Glauber dynamics of a lattice gas on the stack of honeycomb layers

Every site of the stack of honeycomb layers (each site has 3 in-plane bonds and 2 interlayer bonds) has a particle (●) or none (○). A configuration's weight has a factor 1/4 per in-plane bond with both ends occupied, 1/3 per interlayer bond with both ends occupied and 2/3 per particle. At rate 1 each site is redrawn given the rest. Bound the generator's least nonzero decay rate Δ, for all large periodic systems whose sides are multiples of 6 cells.

All bounds and ranges are rounded outwards (lower limits down, upper ones up). The percentage width comes from the printed bounds.

Dobrushin's bound. A one-site difference between two coupled copies heals at rate 1. It spreads to a neighbour no faster than its influence, the total variation by which it changes that neighbour's law. So Δ ≥ 1 − Σ influence. Throughout, outside neighbours are treated as independent, even if shared or adjacent, which only adds cases. A site's law, as one neighbour (the partner) changes, with one row for each value of its odds:
other neighbours | odds ●:○ without the partner | P(●) if the partner is ●, ○ | influence (decimals rounded up)
in-plane bond (largest only):
in-plane ●●, interlayer ●○ | 1:72 | 1/289, 1/73 | 216/21097
in-plane ●●, interlayer ○○ | 1:24 | 1/97, 1/25 | 72/2425
in-plane ●○, interlayer ●● | 1:54 | 1/217, 1/55 | 162/11935
in-plane ●○, interlayer ●○ | 1:18 | 1/73, 1/19 | 54/1387
in-plane ●○, interlayer ○○ | 1:6 | 1/25, 1/7 | 18/175
in-plane ○○, interlayer ●● | 2:27 | 1/55, 2/29 | 81/1595
in-plane ○○, interlayer ●○ | 2:9 | 1/19, 2/11 | 27/209
in-plane ○○, interlayer ○○ | 2:3 | 1/7, 2/5 | 9/35
interlayer bond:
in-plane ●●●, interlayer ● | 1:288 | 1/865, 1/289 | 0.0024
in-plane ●●●, interlayer ○ | 1:96 | 1/289, 1/97 | 192/28033
in-plane ●●○, interlayer ● | 1:72 | 1/217, 1/73 | 144/15841
in-plane ●●○, interlayer ○ | 1:24 | 1/73, 1/25 | 48/1825
in-plane ●○○, interlayer ● | 1:18 | 1/55, 1/19 | 36/1045
in-plane ●○○, interlayer ○ | 1:6 | 1/19, 1/7 | 12/133
in-plane ○○○, interlayer ● | 2:9 | 2/29, 2/11 | 36/319
in-plane ○○○, interlayer ○ | 2:3 | 2/11, 2/5 | 12/55
Here 1 − (3·9/35 + 2·12/55) is −16/77, so it fails.

Pairs. Minus the generator is a sum H of projectors hₓ = 1 − (conditional average over site x), which commute unless adjacent, so H² ≥ H + Σ{h,h′} over bonds. Also {h,h′} ≥ −c(h + h′), with c the two sites' maximal correlation given the rest. The largest distinct values:
bond | their odds without each other | joint weights | c²
in-plane | 2:3, 2:3 | [[1,6], [6,9]] | 27²/(7·15·7·15) = 81/1225
interlayer | 2:3, 2:3 | [[4,18], [18,27]] | 216²/(22·45·22·45) = 144/3025
So the largest c on each bond equals the largest influence, and this gains nothing on Dobrushin.

The coefficient of h may depend on the other sites, which h leaves alone. An exact check shows {h,h′} + ah + a′h′ ≥ 0 with these a, listed by the site's odds without its partner, for partner ●, ○:
interlayer bond: 1:288 → 0.201, 0.003; 2:9 → 0.37, 0.092; 2:3 → 0.454, 0.147; 1:96 → 0.043, 0.007; 1:72 → 0.087, 0.009; 1:24 → 0.133, 0.025; 1:18 → 0.199, 0.032; 1:6 → 0.302, 0.078
in-plane bond: 1:216 → 0.136, 0.004; 2:27 → 0.448, 0.044; 2:9 → 0.466, 0.108; 2:3 → 0.535, 0.192; 1:72 → 0.274, 0.01; 1:24 → 0.285, 0.027; 1:54 → 0.346, 0.013; 1:18 → 0.359, 0.035; 1:6 → 0.396, 0.09
Over its bonds, a site's a add up, in some of the tightest cases, to 0.009 + 0.133 + 0.01 + 2·0.359 = 0.87 amid in-plane ●●○, interlayer ●○; 2·0.025 + 0.027 + 2·0.396 = 0.869 amid in-plane ●●○, interlayer ○○; 0.032 + 0.302 + 0.466 + 2·0.035 = 0.87 amid in-plane ●○○, interlayer ●○; 2·0.078 + 0.535 + 2·0.09 = 0.871 amid in-plane ●○○, interlayer ○○; 2·0.37 + 3·0.044 = 0.872 amid in-plane ○○○, interlayer ●●; 0.092 + 0.454 + 3·0.108 = 0.87 amid in-plane ○○○, interlayer ●○; 2·0.147 + 3·0.192 = 0.87 amid in-plane ○○○, interlayer ○○. The largest possible sum is 0.872, so Δ ≥ 0.128.

Clusters. A semidefinite program shares the products in H² among the bonds and the connected sets of k sites, so that each set's Σb{h,h′} + Σah is ≥ 0 for every boundary. Then Δ ≥ 1 − Σa, summed over the sets that contain a site.
k | shapes | boundary cases | Δ ≥ (each a constant) | Δ ≥ (each a depends on the neighbours) | unknowns in the latter | seconds
2 | 2 | 81 | fails (≈ −0.21) | 0.132 | 34 | 0.1
3 | 3 | 927 | fails (≈ −0.076) | 0.168 | 163 | 3
Without the positive products of non-neighbours, k = 3 gives 0.144.

Upper bound. Δ ≤ ⟨H²⟩/⟨H⟩ for any test function. Take Σεₓuₓ, with u = 1, 0 on ●, ○ and ε alternating in sign. With dₓ = hₓuₓ, the ratio is 1 + 2Σ_bonds Re(ε*ε′)⟨dd′⟩/Σ_sites |ε|²⟨d²⟩. Each average lies between its extremes over all boundary conditions of a surrounding patch:
patch | ⟨d²⟩ | ⟨dd′⟩ in-plane | ⟨dd′⟩ interlayer | Δ ≤
10 sites (0.03 s) | 0.084 to 0.233 | 0.0108 to 0.0508 | 0.0094 to 0.0442 | 0.781
14 sites (0.06 s) | 0.084 to 0.213 | 0.0109 to 0.0469 | 0.0095 to 0.0419 | 0.758
20 sites (0.9 s) | 0.084 to 0.177 | 0.011 to 0.0409 | 0.0096 to 0.0342 | 0.706
Per cell, the last is 1 + (−6·0.011 − 4·0.0096)/(2·0.177). So 0.168 ≤ Δ ≤ 0.706, a width of 76% of the upper bound.